Four pairs in 14 random-matrix levels, with repulsive pairing

A grain has 14 twofold levels at ε₁, …, ε₁₄ = 0, 1, 1.6, 3.5, 3.7, 4.8, 6.5, 7.2, 8.6, 9.7, 10.2, 10.6, 12.1, 13. With b_i† creating a pair in level i and n_i = b_i†b_i = 0 or 1, H = Σ 2ε_i n_i − Σ G_ij b_i†b_j, where G_ij = −0.5 for all i and j. Bound the lowest energy E of 8 electrons that are all paired (1,001 states).

After allowing for any numerical error, bounds are rounded outwards (lower ones down, upper ones up). Gaps come from the printed numbers.

The best single filling of four levels gives E ≤ 12.2 + 2 = 14.2. Second-order perturbation theory lowers that by 0.5²/0.4 + 0.5²/2.6 + 0.5²/4.2 + 0.5²/5.4 + … (40 terms) ≈ 1.505, to 12.695, which the bounds below show to be under E. ⟨H⟩ is linear in the positive matrix P_ij = ⟨b_i†b_j⟩ of trace 4, and a single pair's energies are ≥ 0.26, 2.27, 3.62, 7.15, …, so E ≥ 4·0.26 = 1.04. Yang's cap of 4·11/14 = 22/7 on P's eigenvalues gives E ≥ (22/7)·0.26 + (6/7)·2.27 ≥ 2.76.

Projected BCS gives E ≤ 13.5936 and diagonalization gives E ≤ 13.4911, a gain of 0.7089 on the single filling, and gaps are shares of that. Minimizing ⟨H⟩ under more and more conditions that every state obeys (⪰ 0 marks a Gram matrix) gives lower bounds:
(1) P ⪰ 0, ⟨n_i⟩ ≤ 1 and Σ⟨n_i⟩ = 4 (105 moments, 40 ms): E ≥ 12.1999, gap 182%. This optimum has |P(2,3)| = 0.37, above √((1 − ⟨n₂⟩)(1 − ⟨n₃⟩)) = √((1 − 1.00)(1 − 1.00)), which (2) forbids.
(2) Holes, ⟨b_i b_j†⟩ ⪰ 0 (105 moments, 40 ms): E ≥ 13.4879, gap 0.45%.
(3) Positive density matrices for all 91 sets of two levels (196 moments, 0.3 s): E ≥ 13.4879, no gain to these digits.
(4) ⟨n_i n_j⟩ ⪰ 0 and Σ_j ⟨n_i n_j⟩ = 4⟨n_i⟩ (196 moments, 0.3 s): E ≥ 13.4879, no gain to these digits. This optimum violates (5), with the eigenvalue −0.0052 at k = 4.
(5) The 28 matrices ⟨m b_i†b_j + (1 − m) b_j b_i†⟩ ⪰ 0, with m = n_k or 1 − n_k and i, j ≠ k (196 moments, 0.5 s): E ≥ 13.4889, gap 0.31%.
(6) Both halves of (5) separately, with Σ_(k≠i,j) ⟨n_k b_i†b_j⟩ = 3 P_ij for i ≠ j (1,288 moments, 2 s): E ≥ 13.4896, gap 0.21%.
At (5), dropping (2) gives 13.4798, (3) gives 13.4879 and (4) gives 13.4889.

Some of the moments at some of these optima (uncertified), beside the trial states':
optimum | (1) | (2) | (4) | projected BCS | diagonalization
⟨n₁⟩ | 1.00 | 0.99 | 0.99 | 0.99 | 0.99
⟨n₂⟩ | 1.00 | 0.99 | 0.99 | 0.99 | 0.99
⟨n₃⟩ | 1.00 | 0.99 | 0.99 | 0.99 | 0.99
⟨n₄⟩ | 1.00 | 0.80 | 0.80 | 0.97 | 0.79
⟨n₅⟩ | 0.00 | 0.20 | 0.20 | 0.03 | 0.20
⟨n₆⟩ | 0.00 | 0.01 | 0.01 | 0.01 | 0.01
⟨n₇⟩ | 0.00 | 0.004 | 0.004 | 0.005 | 0.004
⟨n₈⟩ | 0.00 | 0.003 | 0.003 | 0.004 | 0.003
⟨n₁₄⟩ | 0.00 | 0.0008 | 0.0008 | 0.0008 | 0.0008
P(4,1) | −0.37 | 0.01 | 0.01 | 0.01 | 0.01
P(4,3) | −0.30 | 0.02 | 0.02 | 0.02 | 0.02
P(4,5) | 0.00 | −0.40 | −0.40 | −0.12 | −0.40
P(4,6) | 0.00 | −0.05 | −0.05 | −0.08 | −0.05
P(4,14) | 0.00 | −0.01 | −0.01 | −0.02 | −0.01
P's top eigenvalue | 1.40 | 1.08 | 1.08 | 1.08 | 1.07

So E is 13.4896 to 13.4911, with the lower bound from step (6), whose own certificate isn't printed. Other sectors are bounded by separate runs of step (6) and of the trial states. With levels 4 and 5 blocked by single electrons (energy 3.5 + 3.7) and three pairs in the rest, the total is 13.5565 to 13.5570. Breaking that pair changes the energy by 0.0654 to 0.0674, against 0.2 without interaction. With levels 3 and 5 blocked by single electrons (energy 1.6 + 3.7) and three pairs in the rest, the total is 15.4057 to 15.4064. Breaking that pair changes the energy by 1.9146 to 1.9168, against 2.1 without interaction.